Ground-state positivity for an Ising model with transverse fields on some sites on an open chain of three sites

Each site has a spin ½ with Pauli matrices X, Y, Z, and a string is a product of these. Without a trial state, bound ⟨O⟩ from below in every ground state, for
  (a) H = −Z₁Z₂ − Z₂Z₃ − 2X₂
    O = X₂
  (b) H = 3Z₁Z₂ + 3Z₂Z₃ − 2X₂ − 2X₃
    O = −Z₁Z₂
  (c) H = Z₁Z₂ + Z₂Z₃ − X₂
    O = −Z₁Z₂
  (d) H = Z₁Z₂ + Z₂Z₃ − X₂ − X₃
    O = −Z₂Z₃

Lower bounds are rounded down. Percentages come from the rounded numbers as printed.

(a) No operator A can lower a ground state's energy E₀, so ⟨A†[H, A]⟩ = ⟨A†(H − E₀)A⟩ ≥ 0. Write Re for the Hermitian part. A commutator with H has mean 0 in any eigenstate. Take
  A₁ = 3Y₂ + 5iZ₂ + iX₂Z₃
    [H, A₁] = 6iZ₁X₂ + 2Z₁Y₂Z₃ + 6iX₂Z₃ − 18Y₂ − 12iZ₂
    Re(A₁†[H, A₁]) = −108 + 20Z₁Z₂ + 12Z₁Z₃ + 126X₂ − 10Z₁X₂Z₃
  i[H, Z₁Y₂]/2 = −X₂ − Z₁X₂Z₃ + 2Z₁Z₂, whose mean is 0
Let W = 7Re(A₁†[H, A₁]) − 70(i[H, Z₁Y₂]/2), and compare it with O term by term:
operator | coefficient in W | in 952·O
X₂ | 7·126 − 70·(−1) = 952 | 952
Z₁Z₂ | 7·20 − 70·2 = 0 | 0
Z₁Z₃ | 7·12 = 84 | 0
Z₁X₂Z₃ | 7·(−10) − 70·(−1) = 0 | 0
1 | 7·(−108) = −756 | 0
So 952·O = W + 756 − 84Z₁Z₃. As ⟨W⟩ ≥ 0 and no string's mean exceeds 1 in size, ⟨O⟩ ≥ (756 − 84)/952 = 12/17 ≥ 0.7058.

Numerically (uncertified) the least mean is 0.707, of which the bound proves over 99%.

(b) Squares have nonnegative means in any state. Take
  A₁ = 9Y₁ + 7iX₁Z₂
    [H, A₁] = −54iX₁Z₂ − 42Y₁ − 28X₁Y₂
    Re(A₁†[H, A₁]) = −756 − 780Z₁Z₂ + 196X₂
  A₂ = 7Y₁ + 6iX₁Z₂ − 4Y₁X₂
    A₂†A₂ = 101 + 84Z₁Z₂ − 56X₂
Let W = 2Re(A₁†[H, A₁]) + 7A₂†A₂:
operator | in W | in 972·O
Z₁Z₂ | 2·(−780) + 7·84 = −972 | −972
X₂ | 2·196 + 7·(−56) = 0 | 0
1 | 2·(−756) + 7·101 = −805 | 0
So 972·O = W + 805. As ⟨W⟩ ≥ 0, ⟨O⟩ ≥ 805/972 ≥ 0.8281.

Numerically the least mean is 0.911, of which the bound proves 91%.

(c) Take
  A₁ = 10X₁ − 6iY₁Z₂ + 3X₁Z₂Z₃ − 4X₁X₂
    [H, A₁] = 20iY₁Z₂ − 12X₁ + 6iY₁Z₃ + 12Y₁Y₂ − 2iX₁Y₂Z₃
    Re(A₁†[H, A₁]) = −240 − 242Z₁Z₂ − 120Z₁Z₃ − 80Z₂Z₃ + 114X₂ + 48Z₁X₂Z₃
  A₂ = 9Z₁X₂ − 8X₂Z₃ − 2Z₂
    [H, A₂] = −2iY₂ + 2iZ₁Y₂Z₃
    Re(A₂†[H, A₂]) = 34Z₁Z₂ − 34Z₂Z₃ + 4X₂ − 4Z₁X₂Z₃
  A₃ = 4 + 7Z₁Z₂ + 2Z₂Z₃ + 4Z₁Z₃ − 4iZ₁Y₂
    A₃†A₃ = 101 + 72Z₁Z₂ + 72Z₂Z₃ + 60Z₁Z₃ − 56X₂ − 16Z₁X₂Z₃
  i[H, Z₁Y₂]/2 = X₂ + Z₁X₂Z₃ + Z₁Z₂, whose mean is 0
Let W = Re(A₁†[H, A₁]) + 2Re(A₂†[H, A₂]) + 2A₃†A₃ − 8(i[H, Z₁Y₂]/2):
operator | in W | in 38·O
Z₁Z₂ | −242 + 2·34 + 2·72 − 8 = −38 | −38
Z₁Z₃ | −120 + 2·60 = 0 | 0
Z₂Z₃ | −80 + 2·(−34) + 2·72 = −4 | 0
X₂ | 114 + 2·4 + 2·(−56) − 8 = 2 | 0
Z₁X₂Z₃ | 48 + 2·(−4) + 2·(−16) − 8 = 0 | 0
1 | −240 + 2·101 = −38 | 0
So 38·O = W + 38 + 4Z₂Z₃ − 2X₂. Thus ⟨O⟩ ≥ (38 − 4 − 2)/38 = 16/19 ≥ 0.8421.

Numerically the least mean is 0.894, of which the bound proves 94%.

(d) Take
  A₁ = 10X₂ − 2iY₂Z₃ − 7iZ₁Y₂
    [H, A₁] = 20iZ₁Y₂ − 18Z₁X₂Z₃ − 18X₂ + 20iY₂Z₃ − 4Z₂Z₃ − 14Z₁Z₂ + 4Y₂Y₃
    Re(A₁†[H, A₁]) = −360 − 362Z₁Z₂ − 360Z₁Z₃ − 362Z₂Z₃ + 106X₂ + 8X₃ + 56Z₁X₂Z₃
  A₂ = 2Y₃ + iZ₂X₃ + 2iZ₃
    [H, A₂] = −4iZ₂X₃ − 6Y₃ − 2Y₂X₃ − 4iZ₃
    Re(A₂†[H, A₂]) = −24 − 14Z₂Z₃ + 2X₂ + 20X₃ − 4Y₂Y₃
  A₃ = 4 + 4Z₂Z₃ + 3Z₁Z₂ − 2X₂ + 3Z₁Z₃ − 2iY₂Z₃
    A₃†A₃ = 58 + 42Z₂Z₃ + 48Z₁Z₂ − 32X₂ + 48Z₁Z₃ − 24Z₁X₂Z₃
  i[H, Y₂Z₃]/2 = Z₁X₂Z₃ + X₂ + Z₂Z₃ − Y₂Y₃, whose mean is 0
  i[H, Z₂Y₃]/2 = X₃ − Y₂Y₃ + Z₂Z₃, whose mean is 0
Let W = 2Re(A₁†[H, A₁]) + 15Re(A₂†[H, A₂]) + 15A₃†A₃ + 248(i[H, Y₂Z₃]/2) − 308(i[H, Z₂Y₃]/2):
operator | in W | in 364·O
Z₂Z₃ | 2·(−362) + 15·(−14) + 15·42 + 248 − 308 = −364 | −364
Z₁Z₂ | 2·(−362) + 15·48 = −4 | 0
Z₁Z₃ | 2·(−360) + 15·48 = 0 | 0
X₂ | 2·106 + 15·2 + 15·(−32) + 248 = 10 | 0
X₃ | 2·8 + 15·20 − 308 = 8 | 0
Z₁X₂Z₃ | 2·56 + 15·(−24) + 248 = 0 | 0
Y₂Y₃ | 15·(−4) + 248·(−1) − 308·(−1) = 0 | 0
1 | 2·(−360) + 15·(−24) + 15·58 = −210 | 0
So 364·O = W + 210 + 4Z₁Z₂ − 10X₂ − 8X₃. Thus ⟨O⟩ ≥ (210 − 4 − 10 − 8)/364 = 47/91 ≥ 0.5164.

Numerically the least mean is 0.577, of which the bound proves 89%.